Cutting 1H-azepine into fragments: lower bounds in the Hubbard model

The molecule is C₆H₇N, with the SMILES C1=CC=CNC=C1. Its seven heavy atoms, numbered in that order, have one π orbital each, and the seven bonds are 1–2–…–7 and 1–7. The Hamiltonian is H = −t Σ hᵢⱼ + Σ εᵢnᵢ + U Σ nᵢ↑nᵢ↓, where hᵢⱼ = Σσ (c†ᵢσ cⱼσ + h.c.) hops along a bond. Here t = 1 and U = 4, so energies are in units of t. The site energy εᵢ is −3.5 on nitrogen 5, and 0 elsewhere.

We bound E₀, the lowest energy of this finite lattice model with eight π electrons, using interacting pieces of at most four atoms.

Bounds are rounded outwards (lower ones down, upper ones up). Gaps and percentages come from the printed numbers.

From above, the best determinant found, which breaks spin symmetry with |n↑ − n↓| up to 0.80, gives −5.915 and a Lanczos vector of spin 0 over 1225 determinants gives E₀ ≤ −6.592, with a hopping energy of −6.07. For a lower bound, put xᵢ = nᵢ − 1 and qᵢ = xᵢ²/2. Since Σxᵢ = 1, the on-site terms equal 4Σqᵢ − 3.5x₅ − 1.5, and any multiple μ(Σxᵢ − 1) can be subtracted. If H is cut into pieces, E₀ is at least the sum of their lowest eigenvalues, each taken over all electron numbers N and spins S (Anderson's bound).

Start with the bonds. Each term is shared equally among those of the seven pieces that contain it. Here μ = 1.2, which leaves a constant of −0.3. Like pieces share a row.

piece | how many | N, S | energy ≥
−h₁₂ + 2(q₁ + q₂) − 0.6(x₁ + x₂) | 5 | 2, 0 | −1.23607
−h₄₅ + 2(q₄ + q₅) − 0.6x₄ − 2.35x₅ | 2 | 3, 1/2 | −1.80377

So E₀ ≥ −0.3 − 5×1.23607 − 2×1.80377 = −10.08789. The pieces' ground states disagree: ⟨q₄⟩ is 0.085 in {4, 5} but 0.138 in {3, 4} (the symmetry-averaged trial state has 0.091). Moving a little of a term to the piece where it contributes the higher energy raises the sum.

The next table tunes the shares, then adds a free-electron piece that spans the whole graph (its minimum is −Σ|one-electron levels|), and then lets overlapping pieces trade terms Sᵢ·Sⱼ, xᵢxⱼ and longer hops that cancel in the sum. Each entry has its own tuned μ.

pieces | how many | atoms in each | equal | tuned | free piece | trades | gap/hopping energy | seconds
bonds | 7 | 2 | −10.088 | −9.771 | −8.596 | −8.596 | 33% | 0.7
stars (an atom and its neighbours) | 7 | 3 | −8.069 | −7.478 | −7.452 | −7.317 | 12% | 1.0
connected sets of four | 7 | 4 | −7.695 | −7.064 | −7.064 | −6.829 | 3.9% | 1.9

For the connected sets of four, the three steps remove 57%, 0% and 21% of the equal shares' gap.

Here is a whole certificate on the connected sets of four, with the shares from the column “trades” rounded. Here μ = 0.19, which leaves a constant of −1.31. Copies are images under the symmetry (1↔2, 3↔7, 4↔6). A piece's slack is its mean in the symmetry-averaged trial state less its bound.

piece | copies | N, S | energy ≥ | slack
−0.35h₁₂ + 0.01(h₁₃ + h₂₄) − 0.06h₁₄ − 0.27h₂₃ − 0.22h₃₄ + 2.2q₂ + 1.38q₃ + 0.05q₄ + 0.03x₁ − 0.12x₂ − 0.11x₃ − 0.01x₄ − 0.34x₁x₂ − 0.08x₁x₃ + 0.61x₂x₃ + 0.34x₂x₄ − 0.21x₃x₄ − 0.06S₁·S₂ + 0.09S₁·S₃ + 0.03S₂·S₃ − 0.14S₂·S₄ − 0.12S₃·S₄ | 2 | 4, 0 | −0.456 | 0.042
−0.28h₁₂ + 0.02(h₁₃ + h₂₇) − 0.26(h₁₇ + h₂₃) − 0.05h₃₇ + 1.81(q₁ + q₂) − 0.02(q₃ + q₇) − 0.08(x₁ + x₂) + 0.01(x₃ + x₇) + 0.68x₁x₂ + 0.08(x₁x₃ + x₂x₇) − 0.17(x₁x₇ + x₂x₃) + 0.12S₁·S₂ − 0.09(S₁·S₃ + S₂·S₇) − 0.12(S₁·S₇ + S₂·S₃) | 1 | 5, 1/2 | −0.471 | 0.024
−0.16h₁₅ − 0.06h₁₆ − 0.43h₁₇ − 0.65h₅₆ − 0.14h₅₇ − 0.73h₆₇ − 0.01q₁ + 1.89q₅ + 3.78q₆ + 2.62q₇ + 0.01x₁ − 1.06x₅ − 0.11x₆ − 0.13x₇ − 0.34x₁x₆ − 0.44x₁x₇ − 0.03x₅x₆ + 0.02x₅x₇ + 0.18x₆x₇ + 0.14S₁·S₆ + 0.09S₁·S₇ − 0.23S₅·S₆ − 0.1S₅·S₇ + 0.11S₆·S₇ | 2 | 3, 1/2 | −1.082 | 0.041
−0.01h₃₄ + 0.01h₃₅ − 0.04h₄₅ − 0.05h₅₆ + 0.02(q₃ + q₆) + 0.15q₄ + 0.11q₅ + 0.03x₃ − 0.02(x₄ + x₆) − 0.27x₅ + 0.03(x₃x₄ + x₄x₅) − 0.02x₃x₅ + 0.01S₃·S₄ + 0.1S₃·S₅ + 0.09S₄·S₅ + 0.14S₅·S₆ | 2 | 4, 0 | −0.258 | 0.011
−0.02h₁₂ − 0.03(h₁₃ + h₂₇) + 0.06(h₁₄ + h₂₆) + 0.16(h₁₅ + h₂₅) + 0.05(h₁₆ + h₂₄ + h₃₇) − 0.04(h₁₇ + h₂₃ + h₃₄ + h₆₇) + 0.13(h₃₅ + h₅₇) − 0.26(h₄₅ + h₅₆) − 0.03(x₁ + x₂ + x₄ + x₆) + 0.01(x₃ + x₇) − 1.03x₅ | 1 | free | −1.530 | 0.098

So E₀ ≥ −1.31 − 2×0.456 − 0.471 − 2×1.082 − 2×0.258 − 1.530 = −6.903. The slacks of all copies add up to 0.310, which is this certificate's gap up to rounding, and 32% of that lies in the free piece. The best entry in the table of all the cuts gives −6.829 ≤ E₀ ≤ −6.592.